Spectral gap of a quantum graph with eight vertices and 16 wires

The wires are AB, AD, AH, CE, CH, DF, DG, EF, EH of length 1; AC, BD, BG, BH, CD, FG of length 2; BE of length 4. The Hamiltonian is −d²/dx², with ψ continuous and outgoing slopes that add up to zero at each vertex, so λ₁ = 0. Bound the gap λ₂. How far does it fall when a wire is cut at its midpoint?

Bounds are rounded outwards (lower ones down, upper ones up). Percentages and ratios come from the printed bounds.

No single cut disconnects the graph, so rearrangement compares it with a ring of the same length 25: λ₂ ≥ 4π²/625 ≥ 0.0631.

From above, take ψ linear on each wire, with A = −2, B = 2, C = −8, D = 5, E = −6, F = 5, G = 12, H = −7.

wire | ℓ | ∫ψ′² | ∫ψ | ∫ψ²
AB | 1 | 16 | 0 | 4/3
AC | 2 | 18 | −10 | 56
AD | 1 | 49 | 3/2 | 19/3
AH | 1 | 25 | −9/2 | 67/3
BD | 2 | 9/2 | 7 | 26
BE | 4 | 16 | −8 | 112/3
BG | 2 | 50 | 14 | 344/3
BH | 2 | 81/2 | −5 | 26
CD | 2 | 169/2 | −3 | 98/3
CE | 1 | 4 | −7 | 148/3
CH | 1 | 1 | −15/2 | 169/3
DF | 1 | 0 | 5 | 25
DG | 1 | 49 | 17/2 | 229/3
EF | 1 | 121 | −1/2 | 31/3
EH | 1 | 1 | −13/2 | 127/3
FG | 2 | 49/2 | 17 | 458/3
all | 25 | 504 | 1 | 735

With its mean removed, λ₂ ≤ 504/(735 − 1²/25) = 6300/9187 ≤ 0.6858.

On all such functions, ∫ψ′² − 0.66∫ψ² has the diagonal (2.4, 0.33, 1.68, 2.46, 1.71, 1.62, 0.9, 2.4) and the off-diagonals −1.11 for ℓ = 1, −0.72 for ℓ = 2 and −0.69 for ℓ = 4. Of its pivots 2.40, −0.183, 2.07, 9.56, 2.12, 1.33, 1.29, 0.341, one is negative, so these functions' gap exceeds 0.66. The rest of a general ψ vanishes at the vertices, adds its energy without a cross term, and costs at least π²/16. By Cauchy–Schwarz, 1/λ₂ ≤ 1/0.66 + 16/π², so λ₂ ≥ 0.3188. Dividing the wires into equal elements, the same two arguments give:

length | nodes | lower | upper | width/upper | time
1 | 17 | 0.507 | 0.536 | 5.4% | 3 ms
1/2 | 42 | 0.5119 | 0.5187 | 1.3% | 3 ms
1/4 | 92 | 0.5128 | 0.5146 | 0.35% | 9 ms
1/8 | 192 | 0.51309 | 0.51351 | 0.082% | 30 ms

On a wire of length ℓ, a solution of energy k² is fixed by its end values, which allows an exact count. The number of levels below k² is Σ⌊kℓ/π⌋ plus the number of negative Gaussian pivots of the vertex matrix with diagonal Σ cot kℓ and off-diagonals −1/sin kℓ.

Here every kℓ is below π, so only the pivots count.

k | pivots, A to H | count
0.71635 | 3.58, −2.61, 2.36, 3.55, 3.72, 1.64, 0.061, 0.0071 | 1
0.71636 | 3.58, −2.61, 2.36, 3.55, 3.72, 1.64, 0.061, −0.0053 | 2

The count alone gives 0.513157 ≤ λ₂ ≤ 0.513172, and its lower bound is 8.1 times the first one.

A cut only removes a constraint, so it cannot raise λ₂. The same count is repeated for each wire.

cut | trial ψ at its vertices | new λ₂ ≥ | new λ₂ ≤ | change of midpoint
CD | −8, 5 | 0.42620 | 0.42621 | −17%
EF | −6, 5 | 0.31118 | 0.31119 | −39%
BG | 2, 12 | 0.36436 | 0.36437 | −29%
BH | 2, −7 | 0.45857 | 0.45858 | −11%
BE | 2, −6 | 0.34064 | 0.34065 | −34%
AD | −2, 5 | 0.42971 | 0.42972 | −16%
DG | 5, 12 | 0.40937 | 0.40938 | −20%
FG | 5, 12 | 0.46069 | 0.46070 | −10%
AC | −2, −8 | 0.50818 | 0.50819 | −0.97%
AH | −2, −7 | 0.48700 | 0.48701 | −5.1%
AB | −2, 2 | 0.42695 | 0.42696 | −17%
BD | 2, 5 | 0.44088 | 0.44089 | −14%
CE | −8, −6 | 0.45182 | 0.45183 | −12%
CH | −8, −7 | 0.50607 | 0.50608 | −1.4%
EH | −6, −7 | 0.48413 | 0.48414 | −5.7%
DF | 5, 5 | 0.50639 | 0.50640 | −1.3%

Among these, the largest fall is 39%, for EF.